The saturation field of the periodic Anderson model on the zigzag ladder

Spin-½ electrons move on an infinite one-dimensional lattice. Each site i also has a second orbital, labelled i′. The bonds are of two types:
  α (first neighbours): j–(j+1), with t = 1
  β (second neighbours): j–(j+2), with t = −1
Each site has four bonds.

  H = −Σ_bonds t T_ij + Σ_sites [U₂ d_i′ + ε′ n_i′ − v T_ii′],

with T_ij = Σ_σ (c†_iσ c_jσ + h.c.), n_i = n_i↑ + n_i↓ and d_i = n_i↑ n_i↓. Here U₂ = 6, ε′ = −3 and v = 0.75. There are n = 2 electrons per site. A field adds −ω times the total Sᶻ. What is the least ω = ω_c at which the state with all spins up is a ground state?

Bounds are rounded outwards (lower ones down, upper ones up), and Lanczos's values of Δ up. Percentages come from the printed bounds.

A lower bound on ω_c. The polarized state cannot hop, and is an eigenstate of H with energy −3 per site. If one flipped spin changes H by Δ, a dilute gas of them wins for ω < −Δ. Apply S⁻_i, summed over the cells R with phase exp(ikR) at k = π. Lanczos's recursion from this state has the diagonal elements 0, 27/73, ≈1.7201, ≈2.0213, ≈2.0516 and squared couplings 9.125, ≈7.0841, ≈9.6206, ≈10.579. Numbers marked ≈ are rounded from exact fractions, which the later steps use. Two vectors give Δ = 27/146 − √(729/21316 + 9.125) ≤ −2.8414, and further ones −3.5473, −3.8283 and −3.9820.
A larger basis has every configuration, up to translation, that H reaches in a few steps from a flip within one site. With 160 of them, the lowest Δ is about −1.477 at k = 0, −3.004 at π/6, −5.111 at π/3, −6.250 at π/2, −6.388 at 7π/12, −6.242 at 2π/3, −5.258 at 5π/6 and −4.245 at π. At k = 7π/12, the best of 13 values scanned, the proved bounds are:
steps | configurations | ω_c is at least
1 | 16 | 4.6689
2 | 32 | 5.7072
3 | 48 | 6.0444
4 | 64 | 6.1923
6 | 96 | 6.3153
9 | 144 | 6.3776
12 | 192 | 6.4013
The flip can also fall apart. A hole at k = π changes H by at most −4.0794, and a distant down electron at k = 5π/12 by at most −2.3547, so ω_c ≥ 6.4341, which is better.

An upper bound. Spread the terms of one cell of H − ωSᶻ − μ Σ (n_i + n_i′) over equivalent places in a cluster operator h, or in several (I, II, …). The whole is then a positive sum of symmetric copies of these, so if all spins up is lowest in each, it is an exact ground state. The table has the least ω for which this was proved, with each type of term's total shared equally and with the shares optimized. In equal sharing, each of several clusters counts once for every symmetric copy that it has per cell.
row | sites | bonds | equal weights | optimized | excess over 6.4341 | seconds
(a) | 0 1; 0 2 | 1α; 1β | 8.160 | 8.160 | 27% | 0.1
(b) | 0 1 2 | 2α 1β | 7.270 | 6.436 | 0.030% | 0.5
(c) | 0 1 2 3 | 3α 2β | 6.975 | 6.436 | 0.030% | 17

Row (a), with sites numbered from 1 as listed, has bonds α 12 in I and β 12 in II. At ω = 8.16 and μ = 0, take
  h on I = −0.375(T_11′ + T_22′)/2 − T_12 + 3(d_1′ + d_2′)/2 − 1.5(n_1′ + n_2′)/2 − 4.08(Sᶻ_1 + Sᶻ_2)/2 − 4.08(Sᶻ_1′ + Sᶻ_2′)/2.
  h on II = −0.375(T_11′ + T_22′)/2 + T_12 + 3(d_1′ + d_2′)/2 − 1.5(n_1′ + n_2′)/2 − 4.08(Sᶻ_1 + Sᶻ_2)/2 − 4.08(Sᶻ_1′ + Sᶻ_2′)/2.
All spins up has −5.58 and −5.58. With Sᶻ lower by ½, 1, 3/2, … the lowest levels exceed that by about 0.0001, 0.0001, 1.64, 2.04, 3.68, 4.08, 6.12, 8.16 on I; 0.0001, 0.0001, 1.64, 2.04, 3.68, 4.08, 6.12, 8.16 on II. So ω_c ≤ 8.16.

Row (b) has bonds α 12 23, β 13. At ω = 6.44 and μ = 0.862, take
  h = −0.499(T_11′ + T_33′)/2 − 0.251 T_22′ − (T_12 + T_23)/2 + T_13 + 3.99(d_1′ + d_3′)/2 + 2.01 d_2′ − 2.568(n_1′ + n_3′)/2 − 1.294 n_2′ − 0.491(n_1 + n_3)/2 − 0.371 n_2 − 5.126(Sᶻ_1 + Sᶻ_3)/2 − 1.314 Sᶻ_2 − 4.281(Sᶻ_1′ + Sᶻ_3′)/2 − 2.159 Sᶻ_2′.
All spins up has −11.164. The levels exceed that by about 0.0009, 0.001, 0.002, 1.45, 2.13, 3.60, 4.27, 5.76, 6.43, 8.01, 10.32, 12.88. So ω_c ≤ 6.44. The table's 6.436 has a separate certificate, not shown, with less rounded coefficients.

Rows (b) and (c) tie for best, and equal weights reach only 6.975. Result: 6.4341 ≤ ω_c ≤ 6.436. So no larger complex can lie more than 0.0019 per flip below the best of the trial states. The upper bound comes from the separate certificate for row (b).